Effective mass along ∇x from the ground state's density, in a hexagonal lattice with space group P3c1

In the infinite continuum, H = −∇² + (∇²√ρ)/√ρ has ground state √ρ, where

ρ = 1 + 0.2 C₁ + 0.15 C₂
C₁ = [sin(2x − y) − sin(x − 2y) − sin(x + y)] sin z
C₂ = sin(x + 2z) − sin(y − 2z) − sin(x − y − 2z)

The coordinates are the phases of the reciprocal basis vectors, in which ∇² = ∂x² + ∂x∂y + ∂y² + 1.5∂z². For small k along ∇x the lowest band is φ|k|². Bound φ = m/m*, which is also a mean-field condensate's superfluid fraction at this density.

Bounds and percentage ranges are rounded outwards (lower limits down, upper ones up). Percentages come from the printed numbers.

For periodic u, the state √ρ exp(iκ(x + u)) has energy κ²J, where J = ⟨ρ|∇(x + u)|²⟩ is a mean over the cell. The best u is exact to order κ², so φ = min J. Subdividing the cell proves 0.44 ≤ ρ ≤ 1.56, so φ ≥ 0.44. By Cauchy–Schwarz, any conserved current also gives a lower bound. A uniform one gives φ ≥ 1/⟨1/ρ⟩ ≥ 0.92. At fixed x, ρ averages to 1, so no u(x) improves on φ ≤ 1.

Any u has a residual r = ∇·ρ∇(x + u), and correcting it would lower J by exactly ⟨r (−∇·ρ∇)⁻¹ r⟩. Replacing ρ there by its extremes puts the minimum between J − R/0.44 and J − R/1.56, where R = ⟨r (−∇²)⁻¹ r⟩. These 32 waves are needed, with −∇²f = tf:

wave | t | mean square
f₁ = sin(2x − y + z) − sin(x + y + z) | 4.5 | 1
f₂ = sin(2x − y − z) − sin(x + y − z) | 4.5 | 1
f₃ = cos(x + 2z) | 7 | 1/2
f₄ = cos(y − 2z) + cos(x − y − 2z) | 7 | 1
f₅ = cos(y − z) − cos(x − y − z) | 2.5 | 1
f₆ = sin(2x − y) + sin(x + y) | 3 | 1
f₇ = cos(2y + z) − cos(2x − 2y + z) | 5.5 | 1
f₈ = sin 2z | 6 | 1/2
f₉ = cos(3x − y + z) − cos(2x + y + z) | 8.5 | 1
f₁₀ = cos(3x − 2y − z) − cos(x + 2y − z) | 8.5 | 1
f₁₁ = cos(2x − 3y − z) − cos(x − 3y + z) | 8.5 | 1
f₁₂ = sin 3x | 9 | 1/2
f₁₃ = sin 3y + sin(3x − 3y) | 9 | 1
f₁₄ = sin(2x − y + 2z) + sin(x + y + 2z) | 9 | 1
f₁₅ = sin(2x − y − 2z) + sin(x + y − 2z) | 9 | 1
f₁₆ = cos(x − 2y) sin 2z | 9 | 1/4
f₁₇ = sin(4x − 2y) + sin(2x + 2y) | 12 | 1
f₁₈ = cos(y − 3z) − cos(x − y − 3z) | 14.5 | 1
f₁₉ = sin(3x + 2z) | 15 | 1/2
f₂₀ = sin(3x − 2z) | 15 | 1/2
f₂₁ = sin(3y + 2z) + sin(3x − 3y + 2z) | 15 | 1
f₂₂ = sin(3y − 2z) + sin(3x − 3y − 2z) | 15 | 1
f₂₃ = cos(2y + 3z) − cos(2x − 2y + 3z) | 17.5 | 1
f₂₄ = sin(4x − 2y + 2z) + sin(2x + 2y + 2z) | 18 | 1
f₂₅ = sin(4x − 2y − 2z) + sin(2x + 2y − 2z) | 18 | 1
f₂₆ = cos(3x − y + 3z) − cos(2x + y + 3z) | 20.5 | 1
f₂₇ = cos(3x − 2y − 3z) − cos(x + 2y − 3z) | 20.5 | 1
f₂₈ = cos(2x − 3y − 3z) − cos(x − 3y + 3z) | 20.5 | 1
f₂₉ = sin(x − 4z) | 25 | 1/2
f₃₀ = sin(y + 4z) + sin(x − y + 4z) | 25 | 1
f₃₁ = sin(2x + 4z) | 28 | 1/2
f₃₂ = sin(2y − 4z) + sin(2x − 2y − 4z) | 28 | 1

∇x·∇C₁ = 0.75 f₁ − 0.75 f₂ and ∇x·∇C₂ = f₃ − 0.5 f₄. So u = 0 has r = 0.15 f₁ − 0.15 f₂ + 0.15 f₃ − 0.075 f₄ and R = 0.15²×1/4.5 + 0.15²×1/4.5 + 0.15²×(1/2)/7 + 0.075²×1/7 ≈ 0.01241, giving 0.971 ≤ φ ≤ 0.993. Next vary u in f₁, f₂, f₃ and f₄.

−∇·(C₁∇f₁) = (3/8) f₆ + (3/2) f₈ − (9/4) f₁₂ − (9/8) f₁₃ − (9/8) f₁₄ − (9/4) f₁₆ + (3/2) f₁₇ + (15/4) f₁₉ + (15/8) f₂₁ − (9/4) f₂₄
−∇·(C₂∇f₁) = (3/2) f₁₀ + (15/4) f₂₃ − (9/2) f₂₆
−∇·(C₁∇f₂) = −(3/8) f₆ + (3/2) f₈ + (9/4) f₁₂ + (9/8) f₁₃ + (9/8) f₁₅ − (9/4) f₁₆ − (3/2) f₁₇ − (15/4) f₂₀ − (15/8) f₂₂ + (9/4) f₂₅
−∇·(C₂∇f₂) = (3/4) f₇ − (3/2) f₉ − 3 f₁₈ + (9/2) f₂₇
−∇·(C₁∇f₃) = (5/8) f₅ + f₇ + (11/8) f₉ − (17/8) f₁₈ − (5/2) f₂₃ − (23/8) f₂₆
−∇·(C₂∇f₃) = −(3/4) f₆ + (25/4) f₃₀ + 7 f₃₁
−∇·(C₁∇f₄) = −(5/8) f₅ − f₇ − (11/8) f₁₀ + (11/8) f₁₁ + (17/8) f₁₈ + (5/2) f₂₃ + (23/8) f₂₇ − (23/8) f₂₈
−∇·(C₂∇f₄) = (3/4) f₆ − (25/2) f₂₉ + (25/4) f₃₀ − 7 f₃₂

With coefficients c₁, c₂, c₃ and c₄, J = 1 − 0.3 c₁ + 0.3 c₂ − 0.15 c₃ + 0.15 c₄ + 4.5 c₁² + 4.5 c₂² + 3.5 c₃² + 7 c₄². Near its minimum, u = 0.033 f₁ − 0.033 f₂ + 0.021 f₃ − 0.011 f₄ has J ≈ 0.987592 and
r = 0.0015 f₁ − 0.0015 f₂ + 0.003 f₃ + 0.002 f₄ − 0.004 f₅ − 0.00135 f₆ − 0.0026875 f₇ − 0.0132 f₉ − 0.01045 f₁₀ + 0.003025 f₁₁ + 0.0297 f₁₂ + 0.01485 f₁₃ + 0.007425 f₁₄ + 0.007425 f₁₅ − 0.0198 f₁₇ − 0.00125 f₁₈ − 0.02475 f₁₉ − 0.02475 f₂₀ − 0.012375 f₂₁ − 0.012375 f₂₂ − 0.0025625 f₂₃ + 0.01485 f₂₄ + 0.01485 f₂₅ + 0.03435 f₂₆ + 0.0286 f₂₇ − 0.006325 f₂₈ − 0.020625 f₂₉ − 0.009375 f₃₀ − 0.02205 f₃₁ − 0.01155 f₃₂.
Then R ≈ 0.0003745 (its largest parts being 15% from f₂₆, 13% from f₁₂ and 11% from f₂₇), so 0.98674 ≤ φ ≤ 0.98736. The best u has the symmetry of ∇x·∇ρ, and all such waves up to a cutoff give:

symmetrized waves in u | J ≤ | φ ≥ | φ ≤ | width/(1 − φ) | time
41 with t ≤ 7 | 0.98759 | 0.98673 | 0.98735 | 4.8% | 2 ms
96 with t ≤ 13 | 0.98743 | 0.98691 | 0.98728 | 2.9% | 3 ms
222 with t ≤ 22.5 | 0.987214 | 0.987133 | 0.987192 | 0.46% | 6 ms

So 1.012974 ≤ m*/m ≤ 1.013035. Second order in ρ − 1 gives 1 − 0.01241, which is provably too high, by 3.1% to 3.6% of 1 − φ. Along ∇z, φ lies in [0.9596, 0.9597], so that direction is heavier.

Changing the modulation gives:

ρ | second order | certified φ
1 + 0.1 C₁ + 0.075 C₂ | 0.9969 | [0.9968, 0.9969]
1 + 0.15 C₂ | 0.9976 | [0.9975, 0.9976]
1 + 0.2 C₁ | 0.9900 | [0.9897, 0.9898]